An infinite chain with unequal bonds of PbGe, with a cell of 11.1 bohr and model ions

The chain runs along x with period a = 11.1 bohr, and each cell holds Pb at (0, 0, 0) and Ge at (0.4, 0, 0), given as (x/a, y, z) with y and z in bohr. The atoms are clamped model ions, with Z = 4, r_c = 1.15 for Pb, and Z = 4, r_c = 0.95 for Ge. They repel as point charges, and attract an electron by −Z[erf(2r/r_c + 2) + erf(2r/r_c − 2)]/2r. Electrons, N = 8 per cell, move in all of three-dimensional space with kinetic energy p²/2 and repulsion 1/r (atomic units). Bound the ground-state energy per cell, e, in the limit of long periodic supercells. Then do the same for a second geometry (zigzag chain), with N = 8. That chain runs along x with period a = 8.4 bohr, and each cell holds Pb at (0, 1.25, 0) and Ge at (1/2, −1.25, 0), given as (x/a, y, z) with y and z in bohr.

Bounds are rounded outwards (lower ones down, upper ones up). Gaps, percentages and bounds on energy differences come from the printed numbers.

From below. Replace the repulsion by erf(r/s)/r with s = 2.1, which is smaller and has a positive Fourier transform. Its energy then lies above its tangent at any reference charge (Onsager). Neutralize each ion by Gaussian clouds ∝ exp(−r²/w²), with the charges Pb 2.2 (w = 2.3) + 1.8 (w = 2.5); Ge 4 (w = 1.9). The electrons become independent, and a cloud of charge q adds q erf(r/√(w² + s²))/r to its ion's potential, which makes it short-ranged:

r | 0.6 | 1 | 3 | 4 | 6
Pb | 0.82 | −0.051 | −0.24 | −0.076 | −0.0052
Ge | 0.58 | −0.71 | −0.18 | −0.046 | −0.0018

The constants per cell are −N/(s√π) = −2.149 for the electrons' self-energy, −4.916 for the clouds', and 0.352 from the leftover repulsions Σqq′ erfc(d/√(w² + w′² + s²))/d between sites at distance d. They come from these pairs, at unrounded d:

pair | d | number per cell | energy
Pb–Ge | 4.440 | 1 | 0.325
Pb–Ge | 6.660 | 1 | 0.027
others | – | – | 0.0001

Neumann walls can only lower the levels, so cut space at a centred tube of cross-section 12 × 12. Outside it the potential exceeds −0.0070, so nothing there lies below the Fermi level, −0.111. Each screened ion's potential is negative from the walls on, so adding its mirror images lowers the potential inside and makes it periodic. Those bands are certified with 3848 cosine and plane waves, where a Schur complement for the others costs 0.00096, and on 14 k-points, where concavity in k costs 0.0016. With both allowances they sum to at least −1.941, and the occupied ones, with all but the farthest waves' part of that complement, are:

band | parity | near k = 0 | sampled range | electrons | energy
1 | even in y, even in z | −0.460 | −0.460 to −0.457 | 2 | −0.917
2 | even in y, even in z | −0.245 | −0.281 to −0.245 | 2 | −0.529
3 | even in y, even in z | −0.161 | −0.161 to −0.070 | 1.14 | −0.163
4 | even in y, odd in z | −0.118 | −0.118 to −0.107 | 1.43 | −0.165
5 | odd in y, even in z | −0.118 | −0.118 to −0.107 | 1.43 | −0.165
The energies total −1.939. Concavity, the farthest waves and rounding take off another 0.002.

From above. Take Bloch orbitals that vanish on the walls (3303 waves, periodic parts frozen around each of 5 k-points). Confining the electric field to the tube can only raise its energy (Thomson), which bounds the electrostatics by an Ewald sum over mirror images, whose cores only repel. The freezing damps exchange at separation r by no more than a factor 1 − (r/30)², and what lies beyond is negative and dropped.

trial state | kinetic | ions and Hartree ≤ | exchange ≤ | e ≤ | time
unpolarized | 2.259 | −7.512 | −1.653 | −6.90 | 5 s

The lower bound depends on the clouds as follows, each with its own s. The sums list the three constants in the order above, and gaps are relative to the trial state's exchange energy.

clouds | s | constants + bands | e ≥ | gap to −6.90, over 1.653 | time
points (w = 0) | 3 | −1.505 − 6.018 + 0.135 − 1.998 | −9.39 | 151% | 18 s
Pb 4 (w = 2.4); Ge 4 (w = 1.9) | 2.1 | −2.149 − 4.909 + 0.354 − 1.950 | −8.66 | 106% | 19 s
Pb 2.2 (w = 2.3) + 1.8 (w = 2.5); Ge 4 (w = 1.9) | 2.1 | −2.149 − 4.916 + 0.352 − 1.941 | −8.66 | 106% | 13 s

At fixed clouds, s trades two losses, measured here in the best trial state: the dropped repulsion erfc(r/s)/r, mirror images included, and the energy of the density's fluctuations about its mean.

s | dropped repulsion | fluctuations | constants + bands | e ≥
0.95 | 0.151 | 3.23 | −4.751 − 5.739 + 0.187 − 0.419 | −10.73
1.5 | 0.375 | 1.63 | −3.009 − 5.375 + 0.248 − 0.928 | −9.07
2.1 | 0.720 | 0.930 | −2.149 − 4.916 + 0.352 − 1.941 | −8.66
2.6 | 1.06 | 0.637 | −1.736 − 4.531 + 0.469 − 2.978 | −8.78
3.2 | 1.51 | 0.435 | −1.410 − 4.100 + 0.643 − 4.290 | −9.16

The walls can also be moved in. The spreads are the electrons' uncertified rms y and z.

tube | potential outside ≥ | e ≥ (Neumann) | spread | e ≤ (Dirichlet) | spread
7 × 7 | −0.23 | −9.24 | some at the floor | −6.31 | 1.27, 1.27
10 × 10 | −0.032 | −8.70 | 1.63, 1.63 | −6.84 | 1.53, 1.53
12 × 12 | −0.0070 | −8.66 | 1.61, 1.61 | −6.90 | 1.60, 1.60

So −8.66 ≤ e ≤ −6.90, a gap of 0.220 per electron. Per cell it is 106% of the trial exchange energy and 26% of the upper bound's size. Narrowing the tube to 7 × 7 costs 0.58 below and 0.59 above, and there the proved floor outside, which is not sharp, limits the Fermi level. At s = 2.1 the two losses make up 40.9% and 52.8% of the gap, and the band sum's allowances 0.1%, which leaves 6.2% for the rest.

The second chain. With s = 2.1 and the clouds Pb 2.2 (w = 2.3) + 1.8 (w = 2.4); Ge 4 (w = 1.9), the pair terms include 0.394 from 2 Pb–Ge at 4.888 and 0.005 from 1 Pb–Pb at 8.400. In a tube of 15 × 12, the floor outside is −0.0066 and the bands fill to −0.0966:

band | parity | near k = 0 | sampled range | electrons | energy
1 | even in z | −0.463 | −0.463 to −0.432 | 2 | −0.898
2 | even in z | −0.235 | −0.340 to −0.235 | 2 | −0.582
3 | even in z | −0.187 | −0.187 to −0.130 | 2 | −0.323
4 | odd in z | −0.129 | −0.129 to −0.078 | 1.56 | −0.182
5 | even in z | −0.075 | −0.107 to −0.055 | 0.44 | −0.045
The energies total −2.030. Concavity, the farthest waves and rounding take off another 0.003.

trial state | kinetic | ions and Hartree ≤ | exchange ≤ | e ≤ | time
unpolarized | 2.301 | −7.571 | −1.726 | −6.99 | 3 s

clouds | s | constants + bands | e ≥ | gap to −6.99, over 1.726 | time
points (w = 0) | 2.9 | −1.556 − 6.226 + 0.112 − 1.837 | −9.51 | 146% | 12 s
Pb 4 (w = 2.4); Ge 4 (w = 1.9) | 2.1 | −2.149 − 4.909 + 0.416 − 2.088 | −8.73 | 101% | 12 s
Pb 2.2 (w = 2.3) + 1.8 (w = 2.4); Ge 4 (w = 1.9) | 2.1 | −2.149 − 4.947 + 0.400 − 2.033 | −8.73 | 101% | 11 s

s | dropped repulsion | fluctuations | constants + bands | e ≥
0.95 | 0.161 | 3.16 | −4.751 − 5.784 + 0.191 − 0.409 | −10.76
1.5 | 0.402 | 1.57 | −3.009 − 5.414 + 0.266 − 0.931 | −9.09
2.1 | 0.778 | 0.885 | −2.149 − 4.947 + 0.400 − 2.033 | −8.73
2.6 | 1.16 | 0.599 | −1.736 − 4.556 + 0.554 − 3.157 | −8.90
3.2 | 1.67 | 0.403 | −1.410 − 4.119 + 0.788 − 4.606 | −9.35

tube | potential outside ≥ | e ≥ (Neumann) | spread | e ≤ (Dirichlet) | spread
10 × 7 | −0.23 | −9.18 | some at the floor | −6.60 | 1.84, 1.28
13 × 10 | −0.030 | −8.76 | 1.91, 1.61 | −6.95 | 1.97, 1.49
15 × 12 | −0.0066 | −8.73 | 1.89, 1.59 | −6.99 | 2.00, 1.55

So −8.73 ≤ e ≤ −6.99, a gap of 0.218 per electron. Per formula unit, the second energy minus the first lies between −1.83 and 1.67, though the upper bounds alone differ by −0.09.